The magnetization curve of the spin-(½, 3/2, 3/2) Heisenberg chain with pendant triangles

Each cell n ∈ ℤ has spins aₙ, bₙ and cₙ of lengths ½, 3/2 and 3/2 (ħ = 1), and

H = H₀ − h Sᶻ_total, with H₀ = Σₙ [aₙ·aₙ₊₁ + aₙ·bₙ + aₙ·cₙ + 2 bₙ·cₙ].

Bound M, the ground state's Sᶻ per cell, for h ≥ 0.

Bounds on energies, M and h are rounded outwards (lower ones down, upper ones up).

Let e(h) be the ground-state energy per cell. At h = 6, the translates of

K = a₁·a₂ + a₁·b₁ + a₁·c₁ + 2 b₁·c₁ − 4 aᶻ₁ − 2 aᶻ₂ − 6 bᶻ₁ − 6 cᶻ₁

add up to H. The lowest sectors of K begin at −12.476 for total Sᶻ = 1 (12 states), −14.370 for 2 (8), −15.25 for 3 (4) and −14.75 for 4 (1). So e(6) ≥ −15.25.

Below, L ≤ e comes in the same way from clusters of up to seven spins, with optimized weights. A matrix-product state with ⟨H₀⟩ ≤ ε and magnetization m (both rounded safely) gives e ≤ U = ε − hm, rounded up. Reversing all spins shows that M ≥ 0 for h > 0. A ground state at h is a trial state at h′, so (h′ − h)M ≤ U(h) − L(h′), and the best h′ on each side gives the last column. A cluster certificate proves M = 3.5 for h > 6.501.

h | ε | m | U | L | proved M
0 | −7.9424 | 0 | −7.9424 | −8.00001 | within ±0.15
0.6 | −7.9197 | 0.0735 | −7.9638 | −8.029 | 0 to 0.22
1.2 | −7.8346 | 0.1665 | −8.0344 | −8.117 | 0.02 to 0.31
1.8 | −7.598 | 0.3202 | −8.1743 | −8.22 | 0.12 to 0.75
2.4 | −5.7779 | 1.1501 | −8.5381 | −8.619 | 0.53 to 1.30
3 | −5.3155 | 1.3191 | −9.2728 | −9.314 | 1.08 to 1.47
3.6 | −4.74999 | 1.5 | −10.14999 | −10.15001 | 1.39 to 1.51
4.2 | −4.74999 | 1.5 | −11.04999 | −11.05001 | 1.49 to 2.01
4.8 | −0.24999 | 2.5 | −12.24999 | −12.25001 | 1.99 to 2.51
5.4 | −0.24999 | 2.5 | −13.74999 | −13.75001 | 2.49996 to 2.50002
6 | −0.24999 | 2.5 | −15.24999 | −15.25 | 2.49 to 2.67
6.6 | 6.25 | 3.5 | −16.85 | −16.85 | 3.5

The trial energy −4.74999 − 1.5h exceeds L(3.6) by at most 0.00002 and L(4.2) by at most 0.00002, so 1.5 − 0.00002/(h − 3.6) ≤ M ≤ 1.5 + 0.00002/(4.2 − h) in between. For 3.75 ≤ h ≤ 4.05, this keeps M within 1.49986 to 1.50014, where 3/2 is 3/7 of saturation. The trial state at h = 3.6 has, averaged over n, ⟨aᶻₙ⟩ = 0.500, ⟨bᶻₙ⟩ = 0.500, ⟨cᶻₙ⟩ = 0.500, ⟨aₙ·aₙ₊₁⟩ = 0.250, ⟨aₙ·bₙ⟩ = 0.250, ⟨aₙ·cₙ⟩ = 0.250 and ⟨bₙ·cₙ⟩ = −2.750.

The trial energy −0.24999 − 2.5h exceeds L(4.8) by at most 0.00002 and L(6) by at most 0.00001, so 2.5 − 0.00002/(h − 4.8) ≤ M ≤ 2.5 + 0.00001/(6 − h) in between. For 5.1 ≤ h ≤ 5.7, this keeps M within 2.49993 to 2.50004, where 5/2 is 5/7 of saturation. The trial state at h = 4.8 has, averaged over n, ⟨aᶻₙ⟩ = 0.500, ⟨bᶻₙ⟩ = 1.000, ⟨cᶻₙ⟩ = 1.000, ⟨aₙ·aₙ₊₁⟩ = 0.250, ⟨aₙ·bₙ⟩ = 0.500, ⟨aₙ·cₙ⟩ = 0.500 and ⟨bₙ·cₙ⟩ = −0.750.

At h = 5.4, the rows 4.8 and 6 give (−12.25001 + 13.74999)/0.6 ≤ M ≤ (−13.74999 + 15.25)/0.6.

The rounded table can't prove an exactly flat plateau, but it limits how wide one can be. A state of magnetization M has ⟨H₀⟩ ≥ L + hM for every row of the first table. To be a ground state it must lie at or below every trial energy, which is possible only between the fields listed here for chosen values of M.

M | ⟨H₀⟩ ≥ | lowest h | highest h
1/2 | −7.32 | (−7.32 + 7.598)/(0.5 − 0.3202) ≥ 1.54 | (−5.7779 + 7.32)/(1.1501 − 0.5) ≤ 2.38
3/2 | −4.75001 | (−4.75001 + 5.3155)/(1.5 − 1.3191) ≥ 3.12 | (−0.24999 + 4.75001)/(2.5 − 1.5) ≤ 4.51
5/2 | −0.25 | (−0.25 + 4.74999)/(2.5 − 1.5) ≥ 4.49 | (6.25 + 0.25)/(3.5 − 2.5) ≤ 6.50